Stretching zero-point energy of hydrazine

Consider the 5 bonds of hydrazine (SMILES NN), with the dihedral (lone pair)–N–N–(lone pair) near 180°, leaving out all other motion: 1 is N–N (1.473 Å, a = 1.88 Å⁻¹); 2, 3, 4 and 5 are N–H (1.025 Å, a = 2.19 Å⁻¹). With Δrᵢ a bond's extension and aᵢ its Morse parameter, let xᵢ = aᵢΔrᵢ ∈ ℝ, pᵢ = −i∂/∂xᵢ and yᵢ = 1 − exp(−xᵢ). Wilson's kinetic matrix and B3LYP/def2-SVP force constants, rounded and without couplings under 0.4%, give symmetric matrices g and f. In cm⁻¹, H = p·gp + y·fy, with

p·gp = 8.51p₁² + 86(p₂² + p₃² + p₄² + p₅²) − 2.4(p₁p₂ + p₁p₃ + p₁p₄ + p₁p₅ + p₂p₃ + p₄p₅),
y·fy = 34300y₁² + 35100(y₂² + y₃² + y₄² + y₅²) + 510(y₁y₂ + y₁y₃ + y₁y₄ + y₁y₅) − 340(y₂y₄ + y₃y₅).

Bound its lowest eigenvalue E. All claims are about this model, not about experiment.

Bounds, including any figure marked "at least", are rounded outwards (lower ones down, upper ones up); within lower bounds, ε and d·η/2 are rounded up, and the bonds' energies down, while the full N is shrunk slightly. The percentages below come from the printed numbers.

Uncoupled, each bond would be a Morse oscillator with energy √(gᵢᵢfᵢᵢ) − gᵢᵢ/4, in all 538.144 + 4·1715.912 = 7401.792. Since |2gᵢⱼpᵢpⱼ| ≤ ε(gᵢᵢpᵢ² + gⱼⱼpⱼ²) for ε = |gᵢⱼ|/√(gᵢᵢgⱼⱼ), and likewise for f, paying for the cross terms leaves the shares (0.82, 0.941, 0.941, 0.941, 0.941) of the gᵢᵢ and (0.968, 0.987, 0.987, 0.987, 0.987) of the fᵢᵢ. So E ≥ 479.6 + 4·1654.15 = 7096.2, and with one quantum in bond 1 the next level is at least 8044.93.

Completing a square with any vector field F(x) gives p·gp ≥ div F − F·g⁻¹F. Take F = N(y − η) for a matrix N with diagonal d, so that div F = Σdᵢ(1 − yᵢ), and put η = f⁻¹d/2. What remains is a quadratic form, and

E ≥ tr N − d·η/2 whenever f − Nᵀg⁻¹N ⪰ 0.

For N = diag(467.9, 1700.4, 1700.4, 1700.4, 1700.4) that matrix has the pivots 8370, 1270, 903, 967, 12.7, and E ≥ 7269.5 − 84.06. The choice N = √(gf) makes the matrix vanish. Its trace is half the sum of the harmonic frequencies 1076.1, 3442.1, 3458.8, 3490.5, 3507.4, which before their rounding is at least 7487.498. It has d = (538.57, 1737.23, 1737.23, 1737.23, 1737.23) and η = (0.00711, 0.0248, 0.0248, 0.0248, 0.0248), whose unrounded values give d·η/2 ≤ 88.136. A rounded version that passes the test exactly is N = [538.57, −17.59, −17.59, −17.59, −17.59; −8.65, 1737.21, −12.25, −4.34, −0.1; −8.65, −12.25, 1737.21, −0.1, −4.34; −8.65, −4.34, −0.1, 1737.21, −12.25; −8.65, −0.1, −4.34, −12.25, 1737.21], which gives 7399.276.

From above, take the product of exp(−bᵢ(1 − mᵢ)xᵢ + bᵢyᵢ), with b = (63.49, 20.2, 20.2, 20.2, 20.2) and means ⟨y⟩ = m = (0.00714, 0.0248, 0.0248, 0.0248, 0.0248). Its energy is 3656.46 (kinetic) + 3657.25 (variances) + 88.04 (m·fm). Ritz's method multiplies it by polynomials in y. Each distance below is to the best opposite bound, 7399.372671 or 7399.372705, relative to the anharmonic correction 88.136.

method | bound | distance | time
N diagonal | ≥ 7185.44 | 243% | 20 ms
N on bonds that meet (17 entries) | ≥ 7382.6 | 19% | 20 ms
N full (25 entries) | ≥ 7399.362 | 0.012% | 8 ms
degree 0 (1 function) | ≤ 7401.8 | 2.8% | 20 ms
degree 2 (21 functions) | ≤ 7399.417 | 0.050% | 30 ms
degree 4 (126 functions) | ≤ 7399.37288 | 0.00024% | 30 ms
degree 6 (462 functions) | ≤ 7399.372705 | 3.9×10⁻⁵% | 40 ms

Temple's inequality, with the variance 0.02155 at degree 6 and the next level's bound 8044.93, gives E ≥ 7399.372671. That beats the full N. So 7399.372671 ≤ E ≤ 7399.372705 for hydrazine, and the uncoupled value is too high by at least 2.4.

Forcing some entries of N to zero, and maximizing its trace again, shows what the 4 kinds of pair with the largest |NᵢⱼNⱼᵢ| are worth; the loss is the fall in the lower bound. Couplings are relative to the geometric mean of the diagonal, and the correlation of the y's is the Ritz state's.

pairs | bonds | in g | in f | correlation | loss
(1,2) (1,3) (1,4) (1,5) | N–N, N–H | −0.044 | 0.007 | −0.022 | 72
(2,3) (4,5) | N–H, N–H | −0.014 | 0 | −0.007 | 48
(2,4) (3,5) | N–H, N–H | 0 | −0.005 | 0.002 | 17
(2,5) (3,4) | N–H, N–H | 0 | 0 | −4×10⁻⁶ | <0.3

For other masses, recalculate the full N, and the Ritz value at degree 6 with b and m adapted to the new g. A deuteron on bond 2 makes g₂₂ = 45.92 and 6941.185 ≤ E ≤ 6941.198.

Gaps and ratios use the printed bounds unless stated. Intermediate decimals and uncertified values are each rounded from full precision. The final lower bound is from Temple's inequality. The rounded N that is printed proves less.